Ground state of 7 particles with the Coulomb repulsion 1/r on a cone

7 identical classical particles lie on the cone z = 2ρ, ρ ≤ 1 (ρ is the distance from the z axis). Each of the 21 pairs adds v = 1/r, with r the straight-line distance. Enclose the lowest energy E₀ over all configurations.

Bounds, including the cost of any other n, are rounded outwards (lower ones down, upper ones up). Gaps come from the printed bounds, and shares of the gap are rounded so that they add up.

The tangent in r² at r = 1.91 gives v ≥ 0.78534 − 0.071758r² (rounded outwards). All points lie in a ball of squared radius 1.5625, so Σ_pairs r² ≤ 76.5625, and E₀ ≥ 10.99. A regular 7-gon at ρ = 1 has the distances 0.868, 1.564, 1.95. Unrounded, they give v = 1.152, 0.6395, 0.5129, so E₀ ≤ 16.14.

The best of 600 numerical descents (point group Cs), with its particles grouped by place on the meridian, and with distances and energies from the unrounded positions:
particles | ρ | z | azimuths φ (°) | nearest r | Σv within
1 | 0 | 0 | – | 0.888 | 0
1 | 0.397 | 0.794 | 250 | 0.888 | 0
5 | 1 | 2 | 0 70 139 211 288 | 1.14 to 1.18 | 6.8886
Pairs between rows add 1.1265 (1 with 2), 2.2361 (1 with 3), 3.1368 (2 with 3). The total, verified and rounded up, gives E₀ ≤ 13.3880.

Let K(x, x′) = Σ_m K_m(s, s′) cos m(φ − φ′), s being the place on the meridian. If each K_m is a positive semidefinite form in a few functions of s, then Σ_ij K, with i = j included, is a sum of squares. Subtracting it and sharing the one-body terms among the pairs gives E₀ ≥ 21 min [v − 2K(x, x′) + W(x) + W(x′)] with W = −K(x, x)/6. With functions adapted to the trial configuration above, a semidefinite program picks K at sampled positions, and the minimum is then bounded rigorously on small cells that cover all positions. Its dual, the relaxed optimum, is a pair distribution that no configuration need have. The table gives its (uncertified) particle count and mean z in zones cut midway between the rows above. Gaps are relative to 7a|v′(a)| = 6.14, with a = 1.14 the median nearest distance.
functions for m = 0, 1, … | relaxed optimum | lower bound | gap | seconds
3 1 | 1.12 at ≈0, 0.02 at 0.73, 5.86 at 1.99 | 12.34 | 17% | 5.8
4 2 1 | 1.21 at ≈0, 0.34 at 1.03, 5.45 at 2 | 13.125 | 4.3% | 6.5
6 4 2 1 1 | 0.99 at ≈0, 0.96 at 0.79, 5.05 at 2 | 13.3809 | 0.12% | 7.3
8 6 4 3 2 1 1 | 1 at ≈0, 1 at 0.8, 5 at 2 | 13.3839 | 0.067% | 7.4
10 8 7 6 4 3 3 2 1 1 | 1 at ≈0, 1 at 0.8, 5 at 2 | 13.3841 | 0.064% | 6.9

A harmonic costs nothing on a thin ring where its own sum vanishes. On the trial's largest row, the unrounded angles give Σ_ij cos m(φ − φ′) = 0.02, 0.002, 0.01, 0.24, 24.18, 0.6, 0.01, 0.06, 1.12 for m = 1 to 9. Of the best kernel's gap of 0.0039 (with shares from unrounded values), 70% is the trial's Σ_ij K, led by m = 4 (33%), m = 1 (23%) and m = 9 (9%). Passing from sampled positions to whole cells loses 24%, and the rest is pairs above the minimum.

The number n of particles with z < 1.375 is 2 in the trial and 2 in the best kernel's relaxed optimum. Once n is fixed, pairs with two, one or no particles there can have separate minima. For n = 2 a new kernel gives 1 × 0.5225044 + 10 × 0.6601887 + 10 × 0.6260145 ≥ 13.3845. One more kernel is made for n = 0 to 1 together and one for n = 3 to 7 together (20 s in all), and each n takes the best bound from any kernel, the earlier ones included:
n | E, at least
0 | 15.6430
1 | 13.6468
2 | 13.3845
3 | 13.8765
4 | 14.4886
5 to 7 | 15.0870
Every ground state thus has n = 2, and any other n costs at least 0.25 more. In all, 13.3845 ≤ E₀ ≤ 13.3880, a gap of 0.057% against the tangent's 39%.